The ground-state spin of Ni₈Cu₃ as an 11-site fragment of the triangular lattice

Sites 1, 3, 4, 5, 7, 8, 9, 11 are Ni²⁺ (s = 1); sites 2, 6, 10 are Cu²⁺ (s = 1/2). H = Σ J Sᵢ·Sⱼ over 18 bonds (model values, cm⁻¹):
J = 40 on 1–2, 2–3, 9–10, 10–11
J = 20 on 2–4, 2–5, 4–6, 5–6, 6–7, 6–8, 7–10, 8–10
J = 10 on 1–4, 3–5, 7–9, 8–11
J = 8 on 4–5, 7–8
Without diagonalizing, which total spin from 1/2 to 19/2 has the least energy E(S)? M is the total Sᶻ.

Bounds are rounded outwards (lower ones down, upper ones up). Differences and the percentage come from the printed bounds.

Lieb–Mattis fails on the loop 1–2–4–1, with its 3 antiferromagnetic bonds. A best collinear state turns 2, 6, 10 down and frustrates 1–4, 3–5, 4–5, 7–8, 7–9, 8–11, for an energy −216 + 2×56 = −104 and |M| = 13/2. Others tie with it at |M| = 1/2 and 7/2. A matrix-product state certifies E(3/2) ≤ −185.2. Any sector with a lower bound above that is out.

Split H − 40M into solvable pieces, whose minima add up to a lower bound. S(A) sums the spins on the sites A, and a ⊗ b → c gives the sizes of two spins and of their sum. M′ is a piece's own M:
  5 S₁·S₄ − 10M′ is least at 1 ⊗ 1 → 1: 5×(−1) − 10×1 = −15; likewise S₃·S₅, S₇·S₉ and S₈·S₁₁
  8 S₂·S(1,3) − 20M′ is least at 1/2 ⊗ 2 → 3/2: 8×(−1.5) − 20×(3/2) = −42; likewise S₁₀·S(9,11)
  12 S₂·S(1,3,4) is least at 1/2 ⊗ 3 → 5/2: 12×(−2) = −24; likewise S₂·S(1,3,5), S₁₀·S(7,9,11) and S₁₀·S(8,9,11)
  3 S₂·S(1,3,4,5) is least at 1/2 ⊗ 4 → 7/2: 3×(−2.5) = −7.5; likewise S₁₀·S(7,8,9,11)
  12 S₆·S(4,5,7,8) is least at 1/2 ⊗ 4 → 7/2: 12×(−2.5) = −30
  2.5 S(1,2,4)² − 10M′ is least at spin 3/2: 2.5×3.75 − 10×(3/2) = −5.625; likewise S(2,3,5)², S(7,9,10)² and S(8,10,11)²
  4 S(4,5,6)² − 20M′ is least at spin 3/2: 4×3.75 − 20×(3/2) = −15; likewise S(6,7,8)²
Bonds in several pieces get their full J: 2×12 + 8 + 5 + 3 = 40 on 1–2; 2×5 = 10 on 1–4; 12 + 5 + 3 = 20 on 2–4; 12 + 8 = 20 on 4–6 (and bonds equivalent by symmetry). The pieces' fields total 20 + 2×10 = 40 on 1…5, 7…11; 2×20 = 40 on 6. Subtract the squares' s(s+1) terms, 85.5. The sum is −4×15 − 2×42 − 4×24 − 2×7.5 − 30 − 4×5.625 − 2×15 − 85.5 = −423, so at M = S, E(S) ≥ −423 + 40S. That reaches −185.2 at S ≈ 5.95, and excludes S ≥ 13/2.

A moment bound minimizes ⟨H⟩ requiring only ⟨O†O⟩ ≥ 0 for spin polynomials O of a given degree (at degree 3, scalars and vectors on connected sites), and that S² acts as S(S+1) in the moments used. Optimality adds two facts about a sector's lowest state: ⟨[H, Sᵢ·Sⱼ×Sₖ]⟩ = 0, and ⟨[O, [H, O]]⟩ ≥ 0 for O = Σ c Sᵢ·Sⱼ. Certified bounds on E(S) (costs are for S = 3/2), with a dash where one wasn't run:
S | multiplets | degree 1 (15 moments, <0.1 s) ≥ | degree 2 (257, 0.1 s) ≥ | + optimality (257, 0.3 s) ≥ | + degree 3 (832, 1 s) ≥ | trial ≤
1/2 | 1158 | −281.43 | −192.59 | −190.98 | −187.12 | −184.87
3/2 | 1865 | −284.98 | −192.35 | −190.62 | −186.81 | −185.20
5/2 | 1940 | −287.33 | −190.04 | −188.32 | −184.38 | −180.74
7/2 | 1532 | −288.77 | −184.81 | – | – | –
9/2 | 956 | −289.43 | −176.33 | – | – | –
11/2 | 473 | −289.51 | −164.57 | – | – | –
The spins not listed are already excluded.

Degree 1 removes none; degree 2 removes S = 7/2, 9/2 and 11/2; optimality removes none; degree 3 removes S = 5/2. E(3/2) is enclosed to 1.61 cm⁻¹ (0.87% of 185.2). The bounds don't decide between S = 1/2 and 3/2. The trial energy for S = 1/2 is 0.33 cm⁻¹ above that for 3/2, and E(1/2) is enclosed to 2.25.

Uncertified mean ⟨Sᶻᵢ⟩ at M = S = 3/2 in the last relaxation (trial state in brackets): 0.52 (0.64) on {1,3,9,11}, −0.19 (−0.22) on {2,10}, −0.07 (−0.22) on {4,5,7,8}, 0.08 (0.22) on {6}. Over all sites they add up to M, apart from rounding.